Ground-state bootstrap of a double well coupled to three harmonic modes

On the whole of ℝ⁴, with ħ = 1, H = ½(p_x² + p_y² + p_z² + p_w²) + V and
  V = 0.25(x² − 1)² + 2(y − x²)² + 3(z − x/2)² + (w − z)².
Bound the ground energy E₀ on both sides.

Bounds, including derived ones, are rounded outwards (lower ones down, upper ones up). Widths, growth factors and percentages come from the printed numbers, and keep two significant digits.

Expanded, V = 2.25x⁴ − 4x²y + 0.25x² − 3xz + 2y² + 4z² − 2zw + w² + 0.25. The ground state is invariant under (x, z, w) → (−x, −z, −w). The partial derivatives of V are
  V_x = 9x³ − 8xy + 0.5x − 3z
  V_y = −4x² + 4y
  V_z = −3x + 8z − 2w
  V_w = −2z + 2w
Stationarity, ⟨[H, O]⟩ = 0, gives
  O = xp_x: ⟨p_x²⟩ = 9⟨x⁴⟩ − 8⟨x²y⟩ + 0.5⟨x²⟩ − 3⟨xz⟩
  O = yp_y: ⟨p_y²⟩ = −4⟨x²y⟩ + 4⟨y²⟩
  O = zp_z: ⟨p_z²⟩ = −3⟨xz⟩ + 8⟨z²⟩ − 2⟨zw⟩
  O = wp_w: ⟨p_w²⟩ = −2⟨zw⟩ + 2⟨w²⟩
  O = p_y: −4⟨x²⟩ + 4⟨y⟩ = 0
  O = xp_z − zp_x: −9⟨x³z⟩ + 8⟨xyz⟩ − 3⟨x²⟩ + 7.5⟨xz⟩ − 2⟨xw⟩ + 3⟨z²⟩ = 0
So E₀ = ⟨ε⟩, with ε = 6.75x⁴ − 10x²y + 0.5x² − 6xz + 4y² + 8z² − 4zw + 2w² + 0.25.

Every state has ⟨O†O⟩ ≥ 0, and the ground state also has ⟨O†[H, O]⟩ ≥ 0, as O cannot lower its energy. For O = ∂_x + W, with a polynomial W, these are ⟨P⟩ ≥ 0 and ⟨N⟩ ≥ 0, where
  P = xV_x + W² − W_x, N = ½V_xx − 2WV_x + 0.5|∇W|², and likewise in the other variables.

From below:
  O = ∂_x + 0.88x − 0.87z − 0.23w: P₁ = 9x⁴ − 8x²y + 1.2744x² − 4.5312xz − 0.4048xw + 0.7569z² + 0.4002zw + 0.0529w² − 0.88
  O = ∂_y + 2y − 2x²: P₂ = 4x⁴ − 12x²y + 8y² − 2
  O = ∂_z − 0.87x + 2.6z − 0.55w: P₃ = 0.7569x² − 7.524xz + 0.957xw + 14.76z² − 4.86zw + 0.3025w² − 2.6
  O = ∂_w − 0.23x − 0.55z + 1.2w: P₄ = 0.0529x² + 0.253xz − 0.552xw + 0.3025z² − 3.32zw + 3.44w² − 1.2
  ε − 0.5P₁ − 0.5P₂ − 0.5P₃ − 0.5P₄ = 0.25x⁴ − 0.5421x² − 0.0989xz − 0.0001xw + 0.0903z² − 0.1101zw + 0.1023w² + 3.59
This equals 3.23 + Σ vᵀGv, where the positive pivots of G's Gaussian elimination show that it is a sum of squares:
  v = (x², 1), G = [0.25, −0.29255; −0.29255, 0.36], pivots ≈ 0.25, 0.018
  v = (w, z, x), G = [0.1023, −0.05505, −0.00005; −0.05505, 0.0903, −0.04945; −0.00005, −0.04945, 0.043], pivots ≈ 0.10, 0.061, 0.0027
Hence E₀ ≥ 3.23.

Give weight 1 to x and weight 2 to y, z, w and each momentum. Both conditions, for all O up to a total weight, and stationarity, for products of two such O, form a semidefinite program in the moments. Its least and greatest ⟨H⟩ bound E₀, and its duals are checked exactly. The width between the bounds is relative to the zero-point energy, E₀ − min V ≈ 3.93.

constraints | free moments | lower | upper | width | seconds
⟨V⟩ with position moments only | 10 | 0 | none | — | 0.02
weight 2, without ⟨O†[H, O]⟩ ≥ 0 | 8 | 3.31 | none | — | 0.03
weight 2 (10 operators) | 8 | 3.31 | 5.26 | 0.50 | 0.03
weight 3 (18 operators) | 24 | 3.9210 | 4.04 | 0.030 | 0.06
weight 4 (54 operators) | 66 | 3.929588 | 3.929702 | 2.9×10⁻⁵ | 1
weight 5 (90 operators) | 176 | 3.9296341 | 3.92963744 | 8.5×10⁻⁷ | 11

Trial states give E₀ ≤ 4.20 (Hartree product) and E₀ ≤ 3.9296366 (20 oscillator states a variable). The bootstrap's upper bound passes the first at weight 3.

With constraints left out at weight 4, each bound's distance from the opposite end of the best interval, [3.9296341, 3.9296366], grows by the factor in brackets:

restriction | lower | upper
no product of two momenta | 3.92869 (×19) | 3.9315 (×27)
⟨O†O⟩ only without momenta | 3.14 (×16000) | 3.9321 (×36)
⟨O†O⟩ only to weight 3 | 3.92864 (×21) | 3.9315 (×27)
no O of weight 4 acts on x | 3.9268 (×58) | 3.954 (×360)
no O of weight 4 acts on y | 3.92891 (×15) | 3.9338 (×61)

The same constraints bound other means. The further columns are uncertified.

mean of | certified at weight 4 | a loose optimum at weight 2, without ⟨O†[H, O]⟩ ≥ 0 | Hartree product state
y | [0.34485, 0.34515] | 1.15 | 0.24
x² | [0.34485, 0.34515] | 1.15 | 0.24
y² | [0.42410, 0.42419] | 1.56 | 0.31
z² | [0.23449, 0.23455] | 0.41 | 0.18
w² | [0.43157, 0.43162] | 0.59 | 0.35
x²y² | [0.23240, 0.23268] | not fixed | 0.076
zw | [0.10433, 0.10439] | 0.27 | 0 within 10⁻⁴
y²w² | [0.19196, 0.19203] | not fixed | 0.11
x⁴ | [0.30791, 0.30801] | 1.31 | 0.16

The covariance of x² and y² is in [0.08599, 0.08643], so they are correlated. The variance of w is at least 0.431, so the dipole sum rule makes its polarizability at least 4 × 0.431² ≥ 0.743. A Gaussian with variances 0.23, 0.25, 0.18 and 0.35, centred at (0, 0.23, 0, 0), gives E₀ ≤ 4.224, above the best upper bound by 7.5% of the zero-point energy.